He₆¹¹⁺ as a regular hexagon: a lower bound from the local energy, built term by term

An electron moves around these fixed nuclei, with positions (x, y, z) in bohr:
  1: charge 2 at (1.4, 0, 0)
  2: charge 2 at (0.7, 1.21, 0)
  3: charge 2 at (−0.7, 1.21, 0)
  4: charge 2 at (−1.4, 0, 0)
  5: charge 2 at (−0.7, −1.21, 0)
  6: charge 2 at (0.7, −1.21, 0)
E is the ground-state energy. In atomic units, without the constant repulsion between the nuclei, H = −∇²/2 + V, where V is the sum over the nuclei of −(charge)/(distance from the nucleus). Write Δ for ∇².
A variational calculation with many Gaussians gives E ≈ −8.080 (computed). The task is to prove a lower bound without a basis set.

Terms that are alike share a coefficient, and are written as sums:
  Σ is over all the nuclei
  Σ_K is over the pairs (1, 2), (1, 6), (2, 3), (3, 4), (4, 5) and (5, 6), 1.4 apart
  Σ_L is over the pairs (1, 4), (2, 5) and (3, 6), 2.8 apart
Inside a sum, a is the electron's distance from the first nucleus and b from the second. So |∇a| = 1 and Δa = 2/a, and c = ∇a·∇b is the cosine of the angle between the directions to the two nuclei. Also r² = x² + y² + z².

The local energy of φ = exp(−S) is
  W = Hφ/φ = V + ΔS/2 − |∇S|²/2.
For any state ψ, integration by parts gives ⟨ψ|H − W|ψ⟩ = ∫|∇ψ − ψ∇φ/φ|²/2 ≥ 0, so E ≥ inf W (Barta's inequality). Here S must be finite inside the region. It may have cusps, but no kink across a surface, which would add a delta function to W. W is concave in the coefficients of S, so optimizing them is a convex problem with one constraint for each configuration, and only a few constraints are active. Adding a multiple of f to S changes W at the rate Δf/2 − ∇S·∇f. It can raise the best bound by at most its coefficient times the sum of these rates, weighted by the active constraints' Lagrange multipliers. Limits are for ε → 0⁺. Where W diverges, the constraint is that its leading coefficient is not negative, and the rates are those of that coefficient. The rates use the printed coefficients. Multipliers and optimized values are only computed. The multipliers add up to 1, apart from those where W diverges, and negligible ones are left out. “Proved” means that W ≥ the bound was verified for all configurations by interval arithmetic on boxes, with 1/r as a coordinate far away, and with each pole bounded through its coefficient. Proved bounds are rounded down, and the gaps and their percentages come from the bounds and E as printed.

Start with S = α Σ(a), a product of orbitals on all the nuclei. W's poles at the nuclei must not be negative, so α ≥ 2. But far away all the ∇a are parallel, so |∇S|² tends to at least 144, and the best bound is only −72. S needs each cusp only near its own nucleus.

Each new term comes from a scan of simple ones, with additive constants sized from the variational calculation. Every candidate in turn is added, with all the coefficients roughly optimized, and one is picked by how close its bound comes to the computed E, with a penalty for a long formula. The other candidates shown are sampled afterwards, favouring those that gain, but leaving out any that beat it or nearly tie. Pairs of the candidates shown are tried too, though some may be skipped. A pair is kept only if it looks clearly better than those tried that include the term picked and have no tiny coefficient. The search also tries dropping a term that it added earlier, or changing any additive constant in it. These tries are reported only when they are adopted.

Round 1. About 80 candidates are tried for a term βf, including these:
  f = Σ_L((a − b)²/(a + b)²), Δf = Σ_L(4(a − b)/(a(a + b)²) − 4(a − b)/(b(a + b)²) + 4(1 − c)/(a + b)² − 4(a − b)²/(a(a + b)³) − 4(a − b)²/(b(a + b)³) + 12(1 + c)(a − b)²/(a + b)⁴).
  f = ln(Σ(exp(−a))), for which, with m for the sum, ∇m = Σ((−exp(−a))∇a), Δm = Σ((1 − 2/a) exp(−a)) and Δf = Δm/m − |∇m|²/m².
  f = Σ_K(ln(a² + b²)), Δf = Σ_K(12/(a² + b²) − 4a²/(a² + b²)² − 4b²/(a² + b²)² − 8abc/(a² + b²)²).
  f = z²/(2 + r²)², Δf = 2/(2 + r²)² − 28z²/(2 + r²)³ + 24r²z²/(2 + r²)⁴.
  f = Σ_L((a − b)²), Δf = Σ_L(12 − 4a/b − 4b/a − 4c).
  f = 1/(2 + r²), Δf = 8r²/(2 + r²)³ − 6/(2 + r²)².
  f = Σ_L((a − b)⁴), Δf = Σ_L(8(a − b)³/a − 8(a − b)³/b + 24(1 − c)(a − b)²).
With all the coefficients optimized again:
  f | best β | bound
  Σ_L((a − b)²/(a + b)²) | −1.6 | −10.16
  ln(Σ(exp(−a))) | −3.9 | −8.36
  Σ_K(ln(a² + b²)) | no gain (meaning under about 1% of what is left to gain)
  z²/(2 + r²)² | no gain
  Σ_L((a − b)²) | −0.25 | −9.13
  1/(2 + r²) | no gain
  Σ_L((a − b)⁴) | −0.020 | −9.24
Keep ln(Σ(exp(−a))), so that S = α Σ(a) + β ln(Σ(exp(−a))).
With β = −3.9 and α = −0.13, E ≥ −8.37 is proved, which leaves a gap of 0.29 to the computed E.
At the optimum, the active constraint is:
  (1) (0.66, 1.14, 0.37), 0.38 from nucleus 2: multiplier 1

Round 2. About 70 candidates are tried for a term γf, including these:
  f = Σ_L((a − b)²/(a + b)²).
  f = Σ_K(1/(a + b)), Δf = Σ_K(−2/(a(a + b)²) − 2/(b(a + b)²) + 4(1 + c)/(a + b)³).
  f = Σ_K((a − b)⁴), Δf = Σ_K(8(a − b)³/a − 8(a − b)³/b + 24(1 − c)(a − b)²).
  f = Σ_K(ln(a + b)), Δf = Σ_K(2/(a(a + b)) + 2/(b(a + b)) − 2(1 + c)/(a + b)²).
  f = Σ_K(1/(a² + b²)), Δf = Σ_K(−12/(a² + b²)² + 8a²/(a² + b²)³ + 8b²/(a² + b²)³ + 16abc/(a² + b²)³).
Two more from the sample are left out, because their weighted sums of rates are unreliable.
With all the coefficients optimized again:
  f | rate at (1) | best γ | bound
  Σ_L((a − b)²/(a + b)²) | 0.19 | 0.19 | −8.326
  Σ_K(1/(a + b)) | 0.60 | 0.16 | −8.270
  Σ_K((a − b)⁴) | 17 | 0.0045 | −8.300
  Σ_K(ln(a + b)) | −0.57 | −0.15 | −8.270
  Σ_K(1/(a² + b²)) | 1.0 | 0.099 | −8.260
Keep Σ_K(1/(a² + b²)), so that S = α Σ(a) + β ln(Σ(exp(−a))) + γ Σ_K(1/(a² + b²)).
With γ = 0.1, β = −3.9 and α = −0.097, E ≥ −8.262 is proved, which leaves a gap of 0.18.
At the optimum, the active constraints are:
  (1) (0.73, 1.27, 0.38), 0.39 from nucleus 2: multiplier 0.63
  (2) (0.95, 0, 0), 0.45 from nucleus 1: multiplier 0.21
  (3) (0.9, 0.5, 0), 0.71 from nucleus 1: multiplier 0.16

Round 3. About 70 candidates are tried for a term δf, including these:
  f = Σ_L((a − b)⁴).
  f = Σ_L(ab/(a + b)), Δf = Σ_L(2a/(b(a + b)) + 2b/(a(a + b)) + 2c/(a + b) − 2a(2 + c)/(a + b)² − 2b(2 + c)/(a + b)² + 4ab(1 + c)/(a + b)³).
  f = ln(Σ(exp(−4a))), for which, with m for the sum, ∇m = Σ((−4 exp(−4a))∇a), Δm = Σ((16 − 8/a) exp(−4a)) and Δf = Δm/m − |∇m|²/m².
  f = Σ_K(ln(0.5 + ab)), Δf = Σ_K(2a/(b(0.5 + ab)) + 2b/(a(0.5 + ab)) + 2c/(0.5 + ab) − a²/(0.5 + ab)² − b²/(0.5 + ab)² − 2abc/(0.5 + ab)²).
  f = Σ_L(ab/(0.2 + a + b)), Δf = Σ_L(2a/(b(0.2 + a + b)) + 2b/(a(0.2 + a + b)) + 2c/(0.2 + a + b) − 2a(2 + c)/(0.2 + a + b)² − 2b(2 + c)/(0.2 + a + b)² + 4ab(1 + c)/(0.2 + a + b)³).
  f = Σ_L(ln(2 + ab)), Δf = Σ_L(2a/(b(2 + ab)) + 2b/(a(2 + ab)) + 2c/(2 + ab) − a²/(2 + ab)² − b²/(2 + ab)² − 2abc/(2 + ab)²).
With all the coefficients optimized again:
  f | rates at (1), (2), (3) | weighted sum | best δ | bound
  Σ_L((a − b)⁴) | −13, 100, 58 | 22 | 0.00045 | −8.254
  Σ_L(ab/(a + b)) | −0.827, 1.33, 1.21 | −0.048 | −0.63 | −8.250
  ln(Σ(exp(−4a))) | −0.95, −4.2, 1.9 | −1.2 | −0.014 | −8.249
  Σ_K(ln(0.5 + ab)) | −4.3, 5.7, 3.8 | −0.90 | −0.050 | −8.218
  Σ_L(ab/(0.2 + a + b)) | −0.80, 1.3, 1.2 | −0.039 | −0.53 | −8.254
  Σ_L(ln(2 + ab)) | −1.3, 1.9, 1.5 | −0.18 | −0.32 | −8.206
Keep Σ_L(ln(2 + ab)), so that S = α Σ(a) + β ln(Σ(exp(−a))) + γ Σ_K(1/(a² + b²)) + δ Σ_L(ln(2 + ab)).
With δ = −0.32, γ = 0.085, β = −4.35 and α = −0.05, E ≥ −8.209 is proved, which leaves a gap of 0.13.
At the optimum, the active constraints are:
  (1) (0.67, 1.16, 0.38), 0.38 from nucleus 2: multiplier 0.79
  (2) (0.9, 0.5, 0), 0.71 from nucleus 1: multiplier 0.19
  (3) (37, 0, 1), 36 from nuclei 1, 2 and 6: multiplier 0.02

Round 4. About 55 candidates are tried for a term ηf, including these:
  f = ln(Σ(exp(−2a))), for which, with m for the sum, ∇m = Σ((−2 exp(−2a))∇a), Δm = Σ((4 − 4/a) exp(−2a)) and Δf = Δm/m − |∇m|²/m².
  f = Σ_K((a − b)⁴).
  f = ln(Σ(a)), for which, with m for the sum, ∇m = Σ((1)∇a), Δm = Σ(2/a) and Δf = Δm/m − |∇m|²/m².
  f = Σ_K(ln(a + b)).
With all the coefficients optimized again:
  f | rates at (1), (2), (3) | weighted sum | best η | bound
  ln(Σ(exp(−2a))) | −0.31, −0.59, 7.9 | −0.20 | −0.15 | −8.177
  Σ_K((a − b)⁴) | 16, 2.7, −0.015 | 13 | 0.0037 | −8.180
  ln(Σ(a)) | −0.124, 0.419, −0.108 | −0.021 | −0.15 | −8.205
  Σ_K(ln(a + b)) | −0.99, 3.1, −0.65 | −0.21 | −0.034 | −8.202
Keep ln(Σ(exp(−2a))), so that S = α Σ(a) + β ln(Σ(exp(−a))) + γ Σ_K(1/(a² + b²)) + δ Σ_L(ln(2 + ab)) + η ln(Σ(exp(−2a))).
With η = −0.15, δ = −0.32, γ = 0.065, β = −3.83 and α = −0.018, E ≥ −8.178 is proved, which leaves a gap of 0.098.
At the optimum, the active constraints are:
  (1) (0.7, 1.2, 0.5), 0.50 from nucleus 2: multiplier 0.38
  (2) (0.8, 0.5, 0), 0.72 from nucleus 2: multiplier 0.29
  (3) (0.4, 0, 0.7), 1.2 from nucleus 1: multiplier 0.26
  (4) (1.52, 0, 0), 0.12 from nucleus 1: multiplier 0.07

Round 5. About 55 candidates are tried for a term ζf, including these:
  f = 1/Σ(1/(0.3 + a)), for which, with m for the sum, ∇m = Σ((−1/(0.3 + a)²)∇a), Δm = Σ(2/(0.3 + a)³ − 2/(a(0.3 + a)²)) and Δf = 2|∇m|²/m³ − Δm/m².
  f = Σ_L((a − b)⁴).
  f = Σ_K(ln(2 + (a − b)²)), Δf = Σ_K(4(a − b)/(a(2 + (a − b)²)) − 4(a − b)/(b(2 + (a − b)²)) + 4(1 − c)/(2 + (a − b)²) + 8(a − b)²(c − 1)/(2 + (a − b)²)²).
  f = Σ_K(ln(a + b)).
  f = Σ_L(ln(a + b)), Δf = Σ_L(2/(a(a + b)) + 2/(b(a + b)) − 2(1 + c)/(a + b)²).
  f = z²/(2 + r²)².
  f = Σ_K(ln(a² + b²)).
With all the coefficients optimized again:
  f | rates at (1), (2), (3), (4) | weighted sum | best ζ | bound
  1/Σ(1/(0.3 + a)) | −0.179, 0.0555, −0.0821, 1.25 | 0.014 | no gain
  Σ_L((a − b)⁴) | 40, 66, 14, −690 | −10 | −0.0017 | −8.162
  Σ_K(ln(2 + (a − b)²)) | −0.249, 1.33, 2.26, −10.7 | 0.13 | 0.41 | −8.145
  Σ_K(ln(a + b)) | −2.8, 3.1, −1.1, 1.5 | −0.35 | −0.044 | −8.170
  Σ_L(ln(a + b)) | −1.1, 1.4, −0.20, −0.67 | −0.11 | −0.023 | −8.175
  z²/(2 + r²)² | −0.062, 0.12, −0.34, 0.054 | −0.073 | −0.028 | −8.175
  Σ_K(ln(a² + b²)) | −4.4, 7.6, −1.7, −7.8 | −0.46 | −0.0050 | −8.176
Keep Σ_K(ln(2 + (a − b)²)), so that S = α Σ(a) + β ln(Σ(exp(−a))) + γ Σ_K(1/(a² + b²)) + δ Σ_L(ln(2 + ab)) + η ln(Σ(exp(−2a))) + ζ Σ_K(ln(2 + (a − b)²)).
With ζ = 0.4, η = −1.05, δ = −0.4, γ = 0.004, β = −2.4 and α = −0.078, E ≥ −8.149 is proved, which leaves a gap of 0.069.
At the optimum, the active constraints are:
  (1) (0.83, 0.5, 0.25), 0.76 from nucleus 2: multiplier 0.37
  (2) (1.06, 0.05, 0.5), 0.61 from nucleus 1: multiplier 0.35
  (3) (1.65, 0, 0), 0.25 from nucleus 1: multiplier 0.19
  (4) (1, 0.2, 0.44), 0.63 from nucleus 1: multiplier 0.08
  (5) (0.5/ε, 0.8/ε, 0), far away: multiplier 0.01

Round 6. The term Σ_K(1/(a² + b²)) now adds little, as the others alone can reach −8.146.
Drop it, so that S = α Σ(a) + β ln(Σ(exp(−a))) + δ Σ_L(ln(2 + ab)) + η ln(Σ(exp(−2a))) + ζ Σ_K(ln(2 + (a − b)²)).
With ζ = 0.43, η = −1.1, δ = −0.4, β = −2.34 and α = −0.086, E ≥ −8.148 is proved, which leaves a gap of 0.068.

Round 7. About 50 candidates are tried for a term γf, including these:
  f = z²/(0.5 + r²)², Δf = 2/(0.5 + r²)² − 28z²/(0.5 + r²)³ + 24r²z²/(0.5 + r²)⁴.
  f = z²/(2 + r²)².
  f = Σ_L(1/(2 + ab)), Δf = Σ_L(−2a/(b(2 + ab)²) − 2b/(a(2 + ab)²) − 2c/(2 + ab)² + 2a²/(2 + ab)³ + 2b²/(2 + ab)³ + 4abc/(2 + ab)³).
  f = Σ_K(1/(a + b)).
With all the coefficients optimized again:
  f | best γ | bound
  z²/(0.5 + r²)² | −0.015 | −8.145
  z²/(2 + r²)² | −0.097 | −8.145
  Σ_L(1/(2 + ab)) | 0.17 | −8.137
  Σ_K(1/(a + b)) | 0.063 | −8.128
Keep Σ_K(1/(a + b)), so that S = α Σ(a) + β ln(Σ(exp(−a))) + δ Σ_L(ln(2 + ab)) + η ln(Σ(exp(−2a))) + ζ Σ_K(ln(2 + (a − b)²)) + γ Σ_K(1/(a + b)).
With γ = 0.06, ζ = 0.35, η = −0.95, δ = −0.35, β = −2.51 and α = −0.066, E ≥ −8.131 is proved, which leaves a gap of 0.051.

Round 8. About 45 candidates are tried for a term κf, including these:
  f = Σ_L(1/(a + b)), Δf = Σ_L(−2/(a(a + b)²) − 2/(b(a + b)²) + 4(1 + c)/(a + b)³).
  f = Σ_L(ln(0.5 + ab)), Δf = Σ_L(2a/(b(0.5 + ab)) + 2b/(a(0.5 + ab)) + 2c/(0.5 + ab) − a²/(0.5 + ab)² − b²/(0.5 + ab)² − 2abc/(0.5 + ab)²).
  f = Σ_L((a − b)²/(a + b)²).
  f = Σ_L(1/(a² + b²)), Δf = Σ_L(−12/(a² + b²)² + 8a²/(a² + b²)³ + 8b²/(a² + b²)³ + 16abc/(a² + b²)³).
  f = Σ_K(ln(a² + b²)).
  f = z²/√(0.2 + r²), Δf = −7z²/((0.2 + r²)√(0.2 + r²)) + 3r²z²/((0.2 + r²)²√(0.2 + r²)) + 2/√(0.2 + r²).
  f = Σ_K(1/(a² + b²)).
With all the coefficients optimized again:
  f | best κ | bound
  Σ_L(1/(a + b)) | no gain
  Σ_L(ln(0.5 + ab)) | 0.015 | −8.125
  Σ_L((a − b)²/(a + b)²) | no gain
  Σ_L(1/(a² + b²)) | no gain
  Σ_K(ln(a² + b²)) | 0.030 | −8.119
  z²/√(0.2 + r²) | 0.0098 | −8.128
  Σ_K(1/(a² + b²)) | −0.029 | −8.120
Keep Σ_K(ln(a² + b²)), so that S = α Σ(a) + β ln(Σ(exp(−a))) + δ Σ_L(ln(2 + ab)) + η ln(Σ(exp(−2a))) + ζ Σ_K(ln(2 + (a − b)²)) + γ Σ_K(1/(a + b)) + κ Σ_K(ln(a² + b²)).
With κ = 0.03, γ = 0.13, ζ = 0.4, η = −1.09, δ = −0.22, β = −2.1 and α = −0.1142, E ≥ −8.121 is proved, which leaves a gap of 0.041.

In all, S = −0.1142 Σ(a) − 2.1 ln(Σ(exp(−a))) − 0.22 Σ_L(ln(2 + ab)) − 1.09 ln(Σ(exp(−2a))) + 0.4 Σ_K(ln(2 + (a − b)²)) + 0.13 Σ_K(1/(a + b)) + 0.03 Σ_K(ln(a² + b²))
gives E ≥ −8.121. The gap is 0.51% of the binding energy, −E.